Sharing out the kinetic energy in BeHe₃H₄¹³⁺ as a piece of the diamond lattice

Nuclei 1–8, of charges 1, 1, 4, 2, 1, 1, 2, 2, are fixed at (0,0,3), (0,2,1), (1,1,2), (1,3,0), (2,0,1), (2,2,3), (3,1,0) and (3,3,2), in units of 0.6/√3. An electron in ℝ³, at distances r₁, …, r₈ from them, has H = −½Δ − 1/r₁ − 1/r₂ − 4/r₃ − 2/r₄ − 1/r₅ − 1/r₆ − 2/r₇ − 2/r₈ in atomic units. How well do fragments of fewer than 8 nuclei bound its ground energy E from below?

Bounds are rounded outwards (lower ones down, upper ones up). Gaps, and the percentages of them closed, come from the printed bounds.

The point group C₃v makes the sites within {2,5,6} and {4,7,8} equivalent. The distances are
site | to 1 | to 2 | to 3 | to 4 | to 5 | to 6 | to 7 | to 8
1 | 0 | 0.980 | 0.6 | 1.51 | 0.980 | 0.980 | 1.51 | 1.51
2 | 0.980 | 0 | 0.6 | 0.6 | 0.980 | 0.980 | 1.15 | 1.15
3 | 0.6 | 0.6 | 0 | 0.980 | 0.6 | 0.6 | 0.980 | 0.980
4 | 1.51 | 0.6 | 0.980 | 0 | 1.15 | 1.15 | 0.980 | 0.980

If H is an average of Hamiltonians with charges on fewer sites, E is at least the average of their ground energies, since H's ground state is a trial state for each of these fragments. If each fragment's weight is shared among its images under C₃v, it's enough to match the total charges 1 on {1}, 3 on {2,5,6}, 4 on {3} and 6 on {4,7,8}. Single atoms do best with charge 14 each and the weights 1/14, 3/14, 2/7 and 3/7, which gives E ≥ −98. For more sites, a search with linear programs picks weights, and charges in steps of 1. Beyond pairs it skips some sets of sites, favouring the most spread out. Pairs are certified in spheroidal coordinates, larger fragments by Birman–Schwinger.

With nearest-neighbour pairs:
−½Δ − 4/r₁ − 10/r₃ (sites 0.6 apart) ≥ −56.71, weight 1/4
−½Δ − 4/r₂ − 10/r₃ (sites 0.6 apart) ≥ −56.71, weight 3/20
−½Δ − 4/r₂ − 10/r₄ (sites 0.6 apart) ≥ −56.71, weight 3/5
The charges add up: (1/4)(4) = 1 on {1}; (3/20)(4) + (3/5)(4) = 3 on {2,5,6}; (1/4)(10) + (3/20)(10) = 4 on {3}; (3/5)(10) = 6 on {4,7,8}. So E ≥ −(1/4)(56.71) − (3/20)(56.71) − (3/5)(56.71) ≥ −56.71.

With all pairs:
−½Δ − 7/r₁ − 7/r₄ (sites 1.51 apart) ≥ −29.16, weight 1/7
−½Δ − 7/r₂ − 7/r₅ (sites 0.980 apart) ≥ −31.96, weight 1/7
−½Δ − 7/r₂ − 7/r₇ (sites 1.15 apart) ≥ −30.72, weight 1/7
−½Δ − 7/r₃ − 7/r₄ (sites 0.980 apart) ≥ −31.96, weight 4/7
The charges add up: (1/7)(7) = 1 on {1}; (1/7)(14) + (1/7)(7) = 3 on {2,5,6}; (4/7)(7) = 4 on {3}; (1/7)(7) + (1/7)(7) + (4/7)(7) = 6 on {4,7,8}. So E ≥ −(1/7)(29.16) − (1/7)(31.96) − (1/7)(30.72) − (4/7)(31.96) ≥ −31.39.

With triples:
−½Δ − 4/r₁ − 4/r₃ − 5/r₄ (sites 0.6, 1.51, 0.980 apart) ≥ −20.70, weight 1/4
−½Δ − 4/r₂ − 4/r₃ − 5/r₇ (sites 0.6, 1.15, 0.980 apart) ≥ −21.45, weight 13/44
−½Δ − 5/r₂ − 5/r₃ − 6/r₇ ≥ −28.88, weight 1/11
−½Δ − 5/r₂ − 5/r₅ − 5/r₆ (sites 0.980, 0.980, 0.980 apart) ≥ −24.20, weight 1/11
−½Δ − 5/r₃ − 5/r₄ − 5/r₇ (sites 0.980, 0.980, 0.980 apart) ≥ −24.20, weight 3/11
The charges add up: (1/4)(4) = 1 on {1}; (13/44)(4) + (1/11)(5) + (1/11)(15) = 3 on {2,5,6}; (1/4)(4) + (13/44)(4) + (1/11)(5) + (3/11)(5) = 4 on {3}; (1/4)(5) + (13/44)(5) + (1/11)(6) + (3/11)(10) = 6 on {4,7,8}. So E ≥ −(1/4)(20.70) − (13/44)(21.45) − (1/11)(28.88) − (1/11)(24.20) − (3/11)(24.20) ≥ −22.94.

With quadruples:
−½Δ − 5/r₁ − 5/r₂ − 5/r₅ − 5/r₆ (sites 0.980, 0.980, 0.980, 0.980, 0.980, 0.980 apart) ≥ −30.23, weight 1/21
−½Δ − 3/r₁ − 4/r₃ − 3/r₄ − 4/r₇ (sites 0.6, 1.51, 1.51, 0.980, 0.980, 0.980 apart) ≥ −20.44, weight 16/63
−½Δ − 3/r₂ − 4/r₃ − 3/r₇ − 3/r₈ (sites 0.6, 1.15, 1.15, 0.980, 0.980, 0.980 apart) ≥ −19.81, weight 32/63
−½Δ − 4/r₂ − 5/r₃ − 3/r₇ − 3/r₈ ≥ −26.11, weight 10/63
−½Δ − 4/r₂ − 5/r₃ − 3/r₇ − 4/r₈ ≥ −27.21, weight 2/63
The charges add up: (1/21)(5) + (16/63)(3) = 1 on {1}; (1/21)(15) + (32/63)(3) + (10/63)(4) + (2/63)(4) = 3 on {2,5,6}; (16/63)(4) + (32/63)(4) + (10/63)(5) + (2/63)(5) = 4 on {3}; (16/63)(7) + (32/63)(6) + (10/63)(6) + (2/63)(7) = 6 on {4,7,8}. So E ≥ −(1/21)(30.23) − (16/63)(20.44) − (32/63)(19.81) − (10/63)(26.11) − (2/63)(27.21) ≥ −21.71.

All 8 nuclei together, with 13 Sturmian shells each, give −20.889 ≤ E ≤ −20.806 in 3.6 s. Gaps are measured from −20.806.
fragments | site sets tried | lower | gap/(−E) | previous gap closed | added time
atoms | 4 | −98 | 371% | – | –
nearest-neighbour pairs | 3 | −56.71 | 173% | 53% | 0.2 s
all pairs | 9 | −31.39 | 51% | 71% | 0.2 s
triples | 9 | −22.94 | 10% | 80% | 9.1 s
quadruples | 9 | −21.71 | 4.3% | 58% | 15 s

By weight, the chosen pairs are 1.08 apart, against 0.978 over all 28 pairs. Searching again without one pair and its equivalents takes −31.39 to −35.52 for {3,4}, −31.61 for {1,4}, −31.61 for {2,5} and −31.56 for {2,7}. The pair bound lets each fragment choose its own state, with these uncertified moments:
state | ⟨−½Δ⟩ | ⟨1/r⟩ at 1 | ⟨1/r⟩ at 2,5,6 | ⟨1/r⟩ at 3 | ⟨1/r⟩ at 4,7,8
{1,4}, charges 7, 7 | 24.4 | 3.82 | – | – | 3.82
{2,5}, charges 7, 7 | 23.2 | – | 3.94 | – | –
{2,7}, charges 7, 7 | 23.9 | – | 3.90 | – | 3.90
{3,4}, charges 7, 7 | 23.2 | – | – | 3.94 | 3.94
all 8 | 8.2 | 1.49 | 1.68 | 3.98 | 1.10
On average they pay 23.5 of kinetic energy for 54.9 of attraction, where the real state pays 8.2 for 29.0.